Is there a gap in a qubit chain with the moves 010 ↔ 100 and 011 ↔ 110?

Each site of an infinite chain has the states |0⟩, |1⟩, and H = Σhᵢ, where hᵢ acts on 3 consecutive sites as P₁ + P₂ + P₃, with orthogonal projectors on
P₁: 3|010⟩ − 2|100⟩
P₂: |011⟩ − 3|110⟩
P₃: the span of |001⟩, |111⟩
Bound Δ, the infimum of the positive spectrum over all finite defects and domain walls between zero-energy states.

All bounds are rounded outwards (lower ones down, upper ones up). The percentage width comes from the printed bounds, as does the percentage after “at least”, which is rounded down.

The moves conserve the count N(1). Up to period 3, the repeating pattern on which no term acts is 0.

Upper bounds. H maps a finite defect in such patterns only to other shapes and positions of it, and any positive level among these is at least Δ (z is the Bloch phase per step, tried at ±1). A search of hundreds of defects for low levels gave this example:
- …000 1 000… only hops, in steps of 1. On it 13H = 26 − 6z − 6z⁻¹. At z = 1 this is 14/13.

On 4 sites, h₁+h₂ splits the strings on which it acts into connected classes. Those with the lowest nonzero levels are:
0010 0100 1000: [[22,−6,0], [−6,13,−6], [0,−6,4]]/13, characteristic polynomial (x − 1)(169x² − 338x + 16), eigenvalues (13 − 3√17)/13, 1, (13 + 3√17)/13
0011 0110 1010 1100: [[143,−39,0,0], [−39,130,0,−39], [0,0,90,−60], [0,−39,−60,157]]/130, characteristic polynomial 1300x⁴ − 5200x³ + 7193x² − 3986x + 729, eigenvalues 0.370, 0.736, 1.26, 1.63
0101 1001: [[9,−6], [−6,17]]/13, characteristic polynomial 13x² − 26x + 9, eigenvalues (13 − 2√13)/13, (13 + 2√13)/13
0111 1101: [[11,−3], [−3,9]]/10, characteristic polynomial 10x² − 20x + 9, eigenvalues (10 − √10)/10, (10 + √10)/10
1011 1110: [[1,−3], [−3,19]]/10, characteristic polynomial 10x² − 20x + 1, eigenvalues (10 − 3√10)/10, (10 + 3√10)/10

On 5 sites, h₁+h₂+h₃ has these lowest classes:
00001: 1
00010 00100 01000 10000: [[22,−6,0,0], [−6,26,−6,0], [0,−6,13,−6], [0,0,−6,4]]/13, characteristic polynomial (x − 1)(169x³ − 676x² + 656x − 32), eigenvalues 0.0515, 1, 1.51, 2.44
00011 00110 01010 01100 10010 10100 11000: [[143,−39,0,0,0,0,0], [−39,260,0,−39,0,0,0], [0,0,180,−60,−60,0,0], [0,−39,−60,170,0,0,−39], [0,0,−60,0,260,−60,0], [0,0,0,0,−60,130,−60], [0,0,0,−39,0,−60,157]]/130, eigenvalues 0.426, 0.860, 1.02, 1.26, …
00101 01001 10001: [[22,−6,0], [−6,26,−6], [0,−6,17]]/13, eigenvalues 1, 20/13, 32/13
00111 01101 10101 11001: [[273,−39,0,0], [−39,130,0,−39], [0,0,90,−60], [0,−39,−60,287]]/130, characteristic polynomial 1300x⁴ − 7800x³ + 15893x² − 12552x + 3267, eigenvalues 0.544, 0.888, 2.16, 2.41
01011 01110 10011 10110 11010 11100: [[103,−39,−60,0,0,0], [−39,260,0,0,−39,0], [−60,0,183,−39,0,0], [0,0,−39,130,0,−39], [0,−39,0,0,207,−60], [0,0,0,−39,−60,287]]/130, eigenvalues 0.451, 0.875, 1.27, 1.73, …
01111 11011 11110: [[21,−3,0], [−3,10,−3], [0,−3,29]]/10, characteristic polynomial 100x³ − 600x² + 1091x − 564, eigenvalues 0.882, 2.17, 2.95

A short certificate, checked exactly, is M = 0.28{h₁,h₂} + 0.72{h₂,h₃} + {h₁,h₃} + ΣᵢΣ_P aᵢ(P) Pᵢ ≥ 0, where h = ΣP:
projector | a₁, a₂, a₃ | 1 − Σa
P₁ | 0.2, 0.4, −0.13 | 0.53
P₂ | 0.2, 0.11, 0.16 | 0.53
P₃ | 0.11, 0.35, 0.01 | 0.53
The anticommutators have total weight 1 at each distance up to 2, as in H², and farther terms commute and have products ≥ 0. So the translates of M add up to at most H² − 0.53H, and Δ ≥ 0.53.

Lower bounds. Let εₘ be the least nonzero level of m consecutive terms with open ends. Terms more than 2 apart commute, so their products are ≥ 0, and ‖h‖ ≤ 1. Squaring the block and adding its translates, as Knabe did, then gives Δ ≥ (mεₘ − 2²)/(m − 2), which no length below makes positive. More flexibly, a semidefinite program makes Σᵢⱼhᵢhⱼ/(m − |i − j|) − γΣhᵢ/m + Y⊗1 − 1⊗Y ≥ 0 on the block, where Y acts on the excited states of m − 1 terms, within each class of strings that they connect. Over all translates Y cancels and only distant products are missing, so H² ≥ γH and Δ ≥ γ.
m | largest matrix | εₘ ≥ | in the class of | unknowns in Y | γ | seconds
3 | 7 | 0.0514 | 00010 | 27 | 0.788 | 0.05
4 | 13 | 0.0516 | 000010 | 86 | 1.07692 | 0.07
5 | 24 | 0.0516 | 0000010 | – | not run | 0.02
6 | 46 | 0.0516 | 00000010 | – | not run | 0.02
7 | 86 | 0.0516 | 000000010 | – | not run | 0.04
8 | 166 | 0.0516 | 0000000010 | – | not run | 0.1
9 | 314 | 0.0516 | 00000000010 | – | not run | 0.4

What mattered at m = 4. Each version of that inequality is limited by a worst block state (uncertified), whose products at distance 0, 1, … add up to about the best γ, in units of its energy. With Y = 0 it has 40, 57, 3, <1% of its energy on successive terms, whereas Y forces equal shares.
version | % of its energy in the leading parts of h | products by distance | γ
Y = 0 | P₁: 72, P₃: 28 | 1.000, −1.377, 0.181, ≈0 | none
no products beyond distance 2 | P₂: 85, P₃: 14, P₁: 1 | 1.000, −0.127, −0.078 | 0.794
full | P₃: 93, P₁: 7 | 1.000, 0.363, −0.286, ≈0 | 1.07692

So 1.07692 ≤ Δ ≤ 14/13, a width of under 0.001% of the upper bound. The level ε₉ ≤ 0.0517, with 41, 55, 4, <1, ≈0, ≈0, ≈0, ≈0, ≈0% of its energy on successive terms, lies at least 95% below Δ: the ends put it inside the bulk gap.